Thermal magnetization of the spin-½ Ising ferromagnet in a tilted field on the two-leg ladder at T = 3

The infinite two-leg ladder has sites A and B in each cell (x). With a bare letter meaning cell 0, the bonds of type 1 are the translates of A–A(1) and B–B(1); those of type 2 are the translates of A–B. Each site has Pauli matrices X, Y, Z, and H is the sum of −ZᵢZⱼ over bonds of type 1, −(1/2) ZᵢZⱼ over bonds of type 2 and −2 Xᵢ − Zᵢ over sites. Bound ⟨Z₁⟩, where spin 1 is on A, in any equilibrium state at temperature T = 3 that has all of H's symmetries.

Bounds are rounded outwards (lower ones down, upper ones up), unless marked "about". Gaps come from the printed numbers.

In equilibrium no local operator a can lower the free energy, which gives the energy–entropy balance ⟨a†[H,a]⟩/T ≥ ⟨a†a⟩ ln(⟨a†a⟩/⟨aa†⟩). The right side is convex, and so at least its tangent (1 + t)⟨a†a⟩ − c⟨aa†⟩ whenever c ≥ eᵗ.

Number the nearby sites 2 = A(1), 3 = A(−1), 4 = B, 5 = A(2), 6 = B(1). Then [H, X₁] = −2iY₁Z₂ − 2iY₁Z₃ − iY₁Z₄ − 2iY₁ and [H, Z₁] = 4iY₁, and so on. Symmetry, with complex conjugation, reduces the averages needed below to m₁ = ⟨Z₁⟩, m₂ = ⟨X₁⟩, m₃ = ⟨X₁Z₂⟩, m₄ = ⟨Z₁Z₂⟩, m₅ = ⟨Z₁Z₄⟩ and m₆ = ⟨X₁Z₄⟩. Each inequality is scaled to whole numbers.

For a lower bound:
a = X₂ + iY₂ − Z₂ has ⟨a†a⟩ = 3 − 2m₁ − 2m₂, ⟨aa†⟩ = 3 + 2m₁ + 2m₂ and ⟨a†[H,a]⟩ = −12 − 2m₁ + 10m₂ + 4m₃ + 8m₄ + 2m₅ + m₆, and with t = 0, c = 1 gives −12 + 10m₁ + 22m₂ + 4m₃ + 8m₄ + 2m₅ + m₆ ≥ 0.
a = X₂ + iY₂ + Z₂ has ⟨a†a⟩ = 3 − 2m₁ + 2m₂, ⟨aa†⟩ = 3 + 2m₁ − 2m₂ and ⟨a†[H,a]⟩ = 4 − 10m₁ + 6m₂ − 4m₃ + 8m₄ + 2m₅ − m₆, and with t = 3/2, c = 9/2 gives 22 + 32m₁ − 36m₂ − 4m₃ + 8m₄ + 2m₅ − m₆ ≥ 0.
Stationarity, ⟨[H, Y₂]⟩ = 0, gives 4m₁ − 2m₂ − 4m₃ − m₆ = 0.
Added with weights 7, 4, 3, these make 4 + 210m₁ + 4m₂ + 88m₄ + 22m₅ ≥ 0. As no m exceeds 1 in size, m₁ ≥ −59/105, about −0.562.

For an upper bound:
a = X₂ − iY₂ has ⟨a†a⟩ = 2 + 2m₁, ⟨aa†⟩ = 2 − 2m₁ and ⟨a†[H,a]⟩ = 4 + 14m₁ + 4m₂ + 8m₄ + 2m₅, and with t = 2, c = 15/2 gives 31 − 49m₁ + 4m₂ + 8m₄ + 2m₅ ≥ 0.
a = X₂ − iY₂ − Z₂ has ⟨a†a⟩ = 3 + 2m₁ + 2m₂, ⟨aa†⟩ = 3 − 2m₁ − 2m₂ and ⟨a†[H,a]⟩ = 12 + 18m₁ + 10m₂ + 4m₃ + 8m₄ + 2m₅ + m₆, and with t = 2, c = 15/2 gives 105 − 90m₁ − 106m₂ + 8m₃ + 16m₄ + 4m₅ + 2m₆ ≥ 0.
Added with weights 25, 1, these make 880 − 1315m₁ − 6m₂ + 8m₃ + 216m₄ + 54m₅ + 2m₆ ≥ 0. As no m exceeds 1 in size, m₁ ≤ 1166/1315, about 0.887.

Imposing this for every a on k connected sites, at 12 equally spaced t up to ±2.2, with stationarity and positive density matrices on k + 1 sites, is a semidefinite program. Gaps are relative to a 14-site cluster's uncertified 0.55.
k | shapes of k sites | unknown averages | m₁ ≥ | m₁ ≤ | gap | time
1 | 1 | 10 | −0.233 | 0.743 | 177% | 0.3 s
2 | 2 | 42 | 0.322 | 0.621 | 54% | 0.3 s
3 | 2 | 238 | 0.435 | 0.590 | 28% | 8 s

At k = 3, the range is [−0.369, 0.828] without the balance inequalities, [0.403, 0.828] with only the negative t, [0.220, 0.590] with only the positive t, and [0.423, 0.606] with four t up to ±1.8. Leaving out stationarity gives [0.364, 0.641]. At other temperatures, with the t spaced to suit, it is [0.095, 0.108] at T = 12, [0.208, 0.263] at T = 6, [0.684, 0.805] at T = 3/2 and [0.794, 0.828] at T = 3/4.